Two charged anyons with statistics parameter 1/5 in a trap, between two solvable couplings

Two anyons in a plane gain the phase exp(iπα), α = 1/5, on exchange, and their wavefunction vanishes at contact. They have H = ½(p₁² + p₂² + r₁² + r₂²) + V in oscillator units, with V = 2/r at distance r. E is the lowest level with relative angular momentum α and an unexcited centre of mass.

Bounds are rounded outwards (lower ones down, upper ones up), and λ's fraction of the way between the solvable couplings is rounded down. Relative errors come from the printed numbers.

Write the state as f(r) times the free r^(1/5) exp(−r²/4). On f, H = 11/5 + K + V, and means ⟨…⟩ have the weight r^(7/5) exp(−r²/2). Here Krᵏ = k rᵏ − k(k + 2/5) rᵏ⁻². With V = λ/r and ε = E − 11/5, f = Σcₖrᵏ needs k(k + 2/5)cₖ = λcₖ₋₁ + (k − 2 − ε)cₖ₋₂, with c₀ = 1.

To end at degree 1 the series needs ε = 1, and then c₁ = (5/7)λ and c₂ = −5/24 + (25/168)λ². The largest zero of c₂, λ² = 7/5, λ ≈ 1.18322, gives the nodeless ground state f ≈ 1 + 0.8452r.

To end at degree 2 the series needs ε = 2, and then c₁ = (5/7)λ, c₂ = −5/12 + (25/168)λ² and c₃ = −(475/4284)λ + (125/8568)λ³. The largest zero of c₃, λ² = 38/5, λ ≈ 2.75681, gives likewise f ≈ 1 + 1.969r + 0.7143r².

ε(λ) is concave, being a minimum of linear functions, and λ = 2 lies at least 0.51905 of the way from 1.18322 to 2.75681, so ε ≥ 1 + 0.51905 ≥ 1.519. The two exact states, used as trial states, give the tangents 1 + 0.81678 × 0.72632 ≤ 1.594 and 2 − 0.75681 × 0.56663 ≤ 1.572, whose slopes are their means of 1/r. The chord can be rescaled. Give the first problem 0.51 of the relative kinetic energy and 0.344 of the trap, and the second the rest. They use 1.18322(0.51³ × 0.344)^¼ + 2.75681(0.49³ × 0.656)^¼ ≈ 1.9999 of λ, so ε ≥ (11/5)√(0.51 × 0.344) + (16/5)√(0.49 × 0.656) − 6/5 ≥ 1.5357.

At λ = 2 itself, take ε = 1.419, the best from a scan, and stop at degree 2, working with exact coefficients and rounding only for display:
f ≈ 1 + (10/7)r + 0.29961r²
(K + V − 1.419)f ≈ 0.0006548r + 0.1741r².
Both are positive, so Barta gives ε ≥ 1.419.

⟨Krᵏ⟩ = 0 and ⟨r⟩ = μ = √2 Γ(17/10)/Γ(6/5) ≈ 1.399535 give ⟨r²⟩ = 12/5, ⟨r³⟩ = (17/5)μ and ⟨r⁴⟩ = 264/25. So Barta's unrounded f has ⟨f²⟩ ≈ 16.356, mean 1.419 + 0.131813 and variance 0.002256. The series ends at degree 3 with one change of sign at λ ≈ 1.394, where the second level is therefore at least 3, and it rises with λ, so Temple subtracts 0.002256/(3 − 1.550813).

Against the estimate ε ≈ 1.54962374 from 14 powers:
method | ε | relative error
chord | ≥ 1.519 | 2.0%
rescaled chord | ≥ 1.5357 | 0.90%
series of degree 2 | ≥ 1.419 | 8.4%
Temple | ≥ 1.54925 | 0.024%
better tangent | ≤ 1.572 | 1.4%
mean of Barta's f | ≤ 1.5509 | 0.082%
Hence 3.74925 ≤ E ≤ 3.7509.